Quantum Max Cut on a graph with 7 vertices and 11 edges

On 7 qubits, hᵢⱼ = (1 − SWAPᵢⱼ)/2 projects on a singlet. Bound the top eigenvalue λ of Σ hᵢⱼ over the 11 edges 1–2, 1–3, 2–3, 2–5, 3–4, 3–7, 4–5, 4–7, 5–6, 5–7, 6–7.

Bounds are rounded outwards (lower ones down, upper ones up). Percentages come from the printed bounds, and the share of λ that the matching achieves is rounded down.

Any state's score bounds λ from below. A maximum cut, {1,2,4,6,7} | {3,5}, misses 1–2, 4–7, 6–7, and scores 8/2 as a product state. Singlets on the matching 1–3, 4–7, 5–6 leave 1/4 on the other edges, and score 3 + 8/4 = 5.

From above, a star of d edges has Σh ≤ (d+1)/2, so the positive parts of 2⟨h⟩ − 1 form a fractional matching. Its dual, yᵢ + yⱼ ≥ 1 with y = 1/2 on every vertex, gives λ ≤ (11 + 3.5)/2 = 7.25.

Squares of Hermitian operators are nonnegative, and expand by h² = h and {hᵢⱼ, hᵢₖ} = (hᵢⱼ + hᵢₖ − hⱼₖ)/2.
  (3 − 2(h₂₅ + h₄₅))² = 9 − 6(h₂₅ + h₄₅) − 2h₂₄, weight 1
  (3 − 2(h₁₂ + h₁₃ + h₂₃))² = 9 − 6(h₁₂ + h₁₃ + h₂₃), weight 1
  (3 − 2(h₃₄ + h₃₇ + h₄₇))² = 9 − 6(h₃₄ + h₃₇ + h₄₇), weight 1
  (3 − 2(h₅₆ + h₅₇ + h₆₇))² = 9 − 6(h₅₆ + h₅₇ + h₆₇), weight 1
The weighted sum is ≥ 0, with constant 9 + 9 + 9 + 9 = 36. Dropping non-edges, each coefficient of −h should reach 6:
  1–2: 6
  1–3: 6
  2–3: 6
  2–5: 6
  3–4: 6
  3–7: 6
  4–5: 6
  4–7: 6
  5–6: 6
  5–7: 6
  6–7: 6
So λ ≤ 36/6 = 6.

Diagonalization certifies 5.65848 ≤ λ ≤ 5.65849. Measured from the lower end, the stars are 28% off and these squares 6.0%. At level k of a hierarchy, a semidefinite program finds the best sum of squares of degree-k polynomials in Paulis or swaps:
  Pauli level 1 (21 moments): λ ≤ 7.5039, 33% off
  swap level 1 (126 moments): λ ≤ 5.8039, 2.6% off
  Pauli level 2 (126 moments): λ ≤ 5.7477, 1.6% off
  swap level 2 (231 moments, 2 s): λ ≤ 5.65849, <0.001% off

Uncertified ⟨h⟩ at swap level 1 (in brackets, the top eigenstate): 0.45 (0.20) on 1–2, 0.49 (0.54) on 1–3, 0.53 (0.65) on 2–3, 0.70 (0.77) on 2–5, 0.61 (0.65) on 3–4, 0.45 (0.27) on 3–7, 0.70 (0.65) on 4–5, 0.39 (0.44) on 4–7, 0.42 (0.39) on 5–6, 0.23 (0.16) on 5–7, 0.83 (0.93) on 6–7. The relaxation puts 7.607 on the 21 pairs within {1…7}, where a total spin ≥ 1/2 allows (7 − 1)(7 + 3)/8 = 7.5. That constraint alone gives 5.7921, closing 8% of the gap.

Total spin 7/2 scores 0. For each lower total spin S, the top eigenvalue, and its bound from swap level 1 with ⟨hS²⟩ = S(S+1)⟨h⟩ imposed:
  S = 5/2, irrep [6,1], dimension 7 − 1 = 6: 2.965; bound 2.966
  S = 3/2, irrep [5,2], dimension 21 − 7 = 14: 5.036; bound 5.061
  S = 1/2, irrep [4,3], dimension 35 − 21 = 14: 5.658; bound 5.766
Only S = 1/2 has a bound reaching λ.

By the printed squares alone, the matching achieves 5/6 ≥ 83.3% of λ.